Ground-state energy of soft matter in 6 dimensions with the double-Gaussian potential exp(−r²) − 0.5 exp(−2r²)

Identical classical particles lie in 6 dimensions at mean density 1, with the pair energy v(r) = exp(−r²) − 0.5 exp(−2r²). They may coincide. Bound e₀, the infimum of the energy per particle e over all periodic configurations, with any cell and any number of particles in it.

Bounds are rounded outwards (lower ones down, upper ones up). Unless stated otherwise, gaps come from the printed bounds, and shares of the gap are rounded so that they add up.

Poisson summation gives, for any smooth and rapidly falling radial h,
e = [ĥ(0) − h(0)]/2 + ½ Σ n (v − h)(r) + ½ Σ m ĥ(k),
where n is the mean number of partners at distance r, m ≥ 0 is the Bragg intensity at |k| > 0 (1 for each reciprocal vector of a lattice), and transforms use exp(−2πik·x). The first term is Cohn and Kumar's bound if h ≤ v and ĥ ≥ 0. Numerically v̂(0) = 29.068, and v̂ dips to −0.030 at k = 0.84, so h = v isn't allowed. The E₆* crystal has its first Bragg shell at 1.290, and putting that at the dip would take (1.290/0.84)⁶ = 13 particles per site.

The best trial crystal from a wider scan, and four of its rivals, with each pair on a site costing v(0) = 0.5. Both v and e use the unrounded r, and e covers all shells, with the tail bounded.
crystal | per site | first three r (n) on other sites | v(r) | e, at most
E₆* | 18 | 2.049 (972), 2.509 (1296), 3.239 (7776) | 0.0149, 0.00184, 2.78×10⁻⁵ | 12.821
E₆* | 17 | 2.029 (918), 2.485 (1224), 3.208 (7344) | 0.0162, 0.00208, 3.39×10⁻⁵ | 12.822
E₆* | 19 | 2.067 (1026), 2.532 (1368), 3.268 (8208) | 0.0138, 0.00165, 2.30×10⁻⁵ | 12.830
E₆* | 16 | 2.009 (864), 2.46 (1152), 3.176 (6912) | 0.0175, 0.00235, 4.16×10⁻⁵ | 12.834
E₆ | 18 | 2.089 (1296), 2.954 (4860), 3.618 (12960) | 0.0126, 0.000162, 2.06×10⁻⁶ | 12.848

A certificate of degree 3. With x = 0.4πr² and y = πk²/0.4, the transform takes x, x², x³ times e⁻ˣ to 3 − y, 12 − 8y + y², 60 − 60y + 15y² − y³ times 0.4^(−3) e⁻ʸ. So
h = (0.499 + 0.132x + 0.0702x² − 0.00207x³) e⁻ˣ has
ĥ = 0.4^(−3) (1.6132 − 0.5694y + 0.03915y² + 0.00207y³) e⁻ʸ.
Interval arithmetic proves h ≤ v and ĥ ≥ 0. It's nearly tight at r = 0 (v = 0.5000, h = 0.4990), r = 2.29 (v = 0.005265, h = 0.005256) and k = 0.81 (ĥ = 0.00017). With ĥ(0) = 25.206 it gives e₀ ≥ 12.35.

Higher degrees, verified in the same way, with the best of five widths. Gaps are relative to the correlation energy, 1.713, by which the upper bound undercuts the 14.534 of uncorrelated particles. The shells (uncertified) are the first with a weight over 0.001 in the relaxed optimum, the cheapest n, m ≥ 0 that obey Poisson's formula to that degree. No configuration need have them.
degree | x/πr² | r (n) | k (m) | lower bound | gap | seconds (for that width)
3 | 0.4 | 0 (21.2), 2.289 (2674) | 0.813 (118) | 12.385 | 25% | 0.04
7 | 0.4 | 0 (18.3), 2.165 (1733), 3.297 (13995) | 0.807 (89.7), 1.227 (696) | 12.633 | 11% | 0.05
15 | 0.4 | 0 (17.7), 2.143 (1603), 3.171 (9059) | 0.807 (85.5), 1.194 (483) | 12.670 | 8.8% | 0.07
27 | 0.6 | 0 (17.7), 2.142 (1593), 3.164 (8747) | 0.807 (85.3), 1.192 (468) | 12.672 | 8.7% | 0.2
Degree 41 gave no better verified bound. So 12.672 ≤ e₀ ≤ 12.821.

The gap, from unrounded values, shell by shell in the best trial state:
shell | n or m | share of gap
r = 0 | 17 | under 0.1%
r = 2.049 | 972 | 24.5%
r = 2.509 | 1296 | 53.6%
k = 0.797 | 72 | 3.1%
k = 1.127 | 270 | 11.5%
k = 1.381 | 720 | 2.8%
Farther shells supply 4.5%.

The last h also proves e₀ ≥ 12.922ρ − 0.25 at every density ρ. If no two particles are closer than r₀, h ≤ v is only needed beyond it, and degree 41 gives e ≥ 12.707 for r₀ = 0.1, e ≥ 12.807 for r₀ = 0.2 and e ≥ 12.976 for r₀ = 0.3. So no configuration that keeps all particles 0.3 apart can reach e₀.